Is there a bond in the 4fφu state of an electron and the charges 0.5 and 0.5?

An electron in ℝ³ has H = −½Δ − 0.5/r_A − 0.5/r_B in atomic units, with A and B fixed R apart. In ξ = (r_A+r_B)/R and η = (r_B−r_A)/R, the level that becomes 4f in the united atom, 4fφu, has axial angular momentum m = 3, no node in ξ and no node in η. With its energy E(R), does W = E + 0.25/R have a well, or dip under its limit at infinite R?

Bounds are rounded outwards (lower ones down, upper ones up), with the well's depth and R²E rounded down, and distances after "good to" up. The percentage comes from the printed numbers.

At large R, 4fφu becomes the symmetric pair of n = 4 parabolic states with n₁ = 0, n₂ = 0, at −1/128. There W ≈ −1/128 − 1/(4R) + 240/R³ (uncertified), which attracts at long range through the charges 0.5 and −0.5 of the fragments.

With E = −2p²/R², 2r_Ar_B(H−E) is the sum of X = −∂(ξ²−1)∂ + 9/(ξ²−1) + p²(ξ²−1) − Rξ on ξ > 1 and Y = −∂(1−η²)∂ + 9/(1−η²) + p²(1−η²) on |η| < 1. X's lowest eigenvalue α and Y's lowest β grow with p and cancel at the level, so 4fφu lies above a trial energy exactly when α + β > 0 there. On Laguerre and Legendre series, X and Y are diagonal plus a sum of squares. Dropping the squares beyond a cut gives exact floors under α and β, and zeroing the coefficients beyond it gives ceilings.
An uncertified scan of the curve suggests three distances, and their energies the trial value W = −0.0135, where p² = 0.125R + 0.00675R²:
R = 20, p² ≈ 5.2000: α ≥ −15.8 and β ≥ 16.5, so α + β ≥ 0.7.
R = 30, p² ≈ 9.8250: α ≤ −20.9 and β ≤ 20.7, so α + β ≤ −0.2.
R = 40, p² ≈ 15.800: α ≥ −25.4 and β ≥ 25.7, so α + β ≥ 0.3.
So W is under −0.0135 at 30 but above it at 20 and 40, and has a minimum between. Shorter cuts at N Laguerre and L Legendre terms of the right parity show how many that takes:
N | L | W(20) ≥ | W(30) ≤ | W(40) ≥ | well? | time
2 | 2 | −0.01276 | −0.01366 | −0.01366 | undecided | 4 ms
3 | 3 | −0.01267 | −0.01368 | −0.01332 | yes | 4 ms

Closer triples narrow it. W(30) is at least 2.4×10⁻⁵ under W(28) and 2.1×10⁻⁵ under W(32). W(30) is at least 1.4×10⁻⁷ under W(29.8) and 3.1×10⁻⁷ under W(30.2). W(29.96) is at least 2.4×10⁻⁹ under W(29.94) and 2.2×10⁻⁹ under W(29.98). So a minimum lies within 0.02 of 29.96, where W ≤ −0.01368.

Here are more enclosures along 4fφu. The kinetic energy T, and W's slope, which the virial theorem gives as −(W+T)/R from unrounded values, are uncertified.
R | E | W + 1/128 | T | slope
18 | [−0.02589, −0.02588] | [−0.00419, −0.00417] | 0.0193 | −0.00041
24 | [−0.02382, −0.02381] | [−0.00560, −0.00558] | 0.0161 | −0.00011
30 | [−0.02203, −0.02202] | [−0.00589, −0.00587] | 0.0137 | 5×10⁻⁷
37 | [−0.02024, −0.02023] | [−0.00568, −0.00566] | 0.0116 | 5.1×10⁻⁵
48 | [−0.01799, −0.01798] | [−0.00497, −0.00495] | 0.00945 | 6.9×10⁻⁵
75 | [−0.01446, −0.01445] | [−0.00332, −0.00330] | 0.00750 | 4.8×10⁻⁵
100 | [−0.01274, −0.01273] | [−0.00243, −0.00241] | 0.00770 | 2.5×10⁻⁵

To cover the gaps between these points, note that the product RE falls as R grows, with slope −T. So a floor under E at R keeps W ≥ −0.019 inwards as far as (RE + 0.25)/(−0.019):
E(100) ≥ −0.0128 gives RW ≥ −1.03, good to 55.
E(55) ≥ −0.0169 gives RW ≥ −0.6795, good to 36.
E(36) ≥ −0.0205 gives RW ≥ −0.488, good to 26.
E(26) ≥ −0.0232 gives RW ≥ −0.3532, good to 18.6.
E(18.6) ≥ −0.0257 gives RW ≥ −0.22802, good to 12.1.
E(12.1) ≥ −0.0282 gives RW ≥ −0.09122, good to 4.9.
E(4.9) ≥ −0.0306 gives RW ≥ 0.10006, good to 0.
That is 7 steps. W ≥ −0.0147 takes 18 steps (0.3 s). W ≥ −0.01385 takes 46 steps (0.2 s).

As the lowest level of its symmetry, 4fφu also has a concave R²E, since in lengths scaled by R it is the minimum of expectation values that are linear in R. So its chords are floors. W ≥ −0.0147 takes 6 chords, among them (coefficients rounded)
5 to 10: R²E from −0.764 to −2.89, so W ≥ 1.362/R² − 0.1752/R ≥ −0.00390
10 to 20: R²E from −2.89 to −10.07, so W ≥ 4.29/R² − 0.468/R ≥ −0.01277
20 to 30: R²E from −10.07 to −19.82, so W ≥ 9.43/R² − 0.725/R ≥ −0.01394
30 to 50: R²E from −19.82 to −44.11, so W ≥ 16.615/R² − 0.9645/R ≥ −0.01400
50 to 100: R²E from −44.11 to −127.31, so W ≥ 39.09/R² − 1.414/R ≥ −0.01279
The closer floor −0.0137 takes 12 chords.

So the least W for R ≤ 100 is in [−0.0137, −0.01368], a gap of 0.34% of the depth 0.00586 that comes next. 4fφu is bound by at least 0.00586 hartree (0.15 eV) against −1/128. Multiplying both charges by t, at R/t, multiplies E by t² and the repulsion by t³, so it stays bound for t < 1 + 0.00586×29.96/0.25, which is at least 1.70.